One electron on the bare nuclei of CH₂F₂S (SMILES FC(F)S)

The 6 nuclei of CH₂F₂S are fixed by this idealized Z-matrix, in bohr and degrees:
F1
C2 F1 2.55
F3 C2 2.55 F1 106.5
S4 C2 3.4 F1 110 F3 119
H5 C2 2.05 F1 109 F3 −118
H6 S4 2.55 C2 94.5 F1 −58
One nonrelativistic electron in ℝ³ has H = −½Δ − Σ Zᵢ/rᵢ in atomic units. We enclose the deepest levels of this ion, CH₂F₂S⁴¹⁺.

Bounds are rounded outwards (lower ones down, upper ones up). Percentages come from the printed numbers.

Near a nucleus Z, the other 5 attract by Φ + U₁ + U₂ + …, where the multipole Uₗ has the angular mean square (Mₗrˡ)²/(2l+1), so M₁ is the field. Its 1s level should be near e = −Z²/2 − Φ. Distances are shown rounded, but all sums use them unrounded.
F1: Φ = 6/2.55 + 9/4.09 + 16/4.90 + 1/3.76 + 1/5.07 ≈ 8.285, so e ≈ −48.785. The fields, 0.92 from C2, 0.67 from S4, 0.54 from F3, 0.071 from H5 and 1 more, combine to M₁ = 1.98; M₂ = 0.495 and M₃ = 0.147.
F3: Φ = 9/4.09 + 6/2.55 + 16/4.89 + 1/3.77 + 1/5.09 ≈ 8.287, so e ≈ −48.787. The fields, 0.92 from C2, 0.67 from S4, 0.54 from F1, 0.070 from H5 and 1 more, combine to M₁ = 1.98; M₂ = 0.495 and M₃ = 0.147.
S4: Φ = 9/4.90 + 6/3.4 + 9/4.89 + 1/4.58 + 1/2.55 ≈ 6.052, so e ≈ −134.052. The fields, 0.52 from C2, 0.38 from F3, 0.38 from F1, 0.15 from H6 and 1 more, combine to M₁ = 1.25; M₂ = 0.236 and M₃ = 0.062.

Cutting space into disjoint balls and their exterior, with Neumann conditions, lowers every level. For a nucleus alone in a ball of radius d, the slopes of hydrogen's regular s and p solutions at Zd give floors, in units of Z²: S (d = 0.9) has its first two levels above −0.501×256 and −0.127×256; F (d = 1.1) has its first two levels above −0.501×81 and −0.142×81; C (d = 0.7) has no level under −0.522×36; H (d = 0.5) has no level under −3.056. In S4's ball the others attract by at most Σ Z/(distance − 0.9) ≈ 9/3.998 + 6/2.5 + 9/3.99 + 1/3.68 + 1/1.65, which rounds up to 7.8. The exterior's potential is harmonic, so it is lowest on some ball's surface. For each ball, here are that attraction, the floors under its first two levels, and the floor under the potential on its surface.
ball | others | first | second | surface
F1, F3 | 12.0 | −52.6 | −23.6 | −20.2
C2 | 16.7 | −35.5 | – | −25.3
S4 | 7.8 | −136.1 | −40.4 | −25.6
H5 (the worst H) | 13.5 | −16.6 | – | −15.5
So at most 3 levels lie under ρ = −40.4, set by S4's second level, and the ground energy is at least −136.1, against −882 for the united atom. The balls tried give no ρ a full hartree above the 1s levels of C, so those aren't enclosed.

With that count, Temple's lower bound lies about σ²/(−40.4 − e) under the energy of a trial function with variance σ². A plain 1s has σ² ≈ M₁²/Z² + 9M₂²/2Z⁴ + 45M₃²/Z⁶. The factor 1 + Σ Uₗ(1/(lZ²) + r/((l+1)Z)), over l ≤ L, cancels those multipoles and gains about 9M₁²/4Z⁴ + 15M₂²/2Z⁶ + 525M₃²/8Z⁸.
F1: σ² ≈ 1.98²/81 + 0.495²/1458 + 0.147²/11810 ≈ 0.049, and with every remainder bounded it is at most 0.049, costing 0.049/8.39 = 0.0058. Polarizing gains 0.0013 + 3.5×10⁻⁶ + 3.3×10⁻⁸, and leaves σ² ≤ 0.00025, 1.7×10⁻⁵, 1.4×10⁻⁵ for L = 1, 2, 3.
F3: σ² ≈ 1.98²/81 + 0.495²/1458 + 0.147²/11810 ≈ 0.049, and with every remainder bounded it is at most 0.049, costing 0.049/8.39 = 0.0058. Polarizing gains 0.0013 + 3.5×10⁻⁶ + 3.3×10⁻⁸, and leaves σ² ≤ 0.00025, 1.7×10⁻⁵, 1.4×10⁻⁵ for L = 1, 2, 3.
S4: σ² ≈ 1.25²/256 + 0.236²/14564 + 0.062²/372827 ≈ 0.0061, and with every remainder bounded it is at most 0.0061, costing 0.0061/93.7 = 6.5×10⁻⁵. Polarizing gains 5.4×10⁻⁵ + 2.5×10⁻⁸ + 5.9×10⁻¹¹, and leaves σ² ≤ 4.3×10⁻⁶, 3.3×10⁻⁸, 2.1×10⁻⁸ for L = 1, 2, 3.

Lehmann's method treats the 3 functions together: if (H−λ)(H−ρ) is negative on the span of m of them, m levels lie between λ and ρ. Terms between sites are bounded by Cauchy–Schwarz. This and Ritz's upper bounds take 0.3 s of interval arithmetic. The table has each level's enclosure without polarization, its widths before rounding as L grows, and the best enclosure.
level | near | L=0 | widths at L=1, 2, 3 | best | width/Φ
1 | S4 | [−134.051697, −134.051631] | 5×10⁻⁸, 3×10⁻¹⁰, 2×10⁻¹⁰ | [−134.051684626, −134.051684625] | 2×10⁻⁸%
2 | F3 | [−48.7926, −48.7867] | 3×10⁻⁵, 2×10⁻⁶, 1×10⁻⁶ | [−48.788054, −48.788051] | 4×10⁻⁵%
3 | F1 | [−48.7910, −48.7851] | 3×10⁻⁵, 2×10⁻⁶, 1×10⁻⁶ | [−48.786475, −48.786473] | 2×10⁻⁵%

Only the rounding of the Z-matrix makes Φ differ within {F1, F3}, which symmetry would make equivalent. To more digits F1's e is in [−48.7851237, −48.7851236], so level 3 lies between 0.00134 and 0.00136 below it. The balls' −136.1 was 1.5% too low.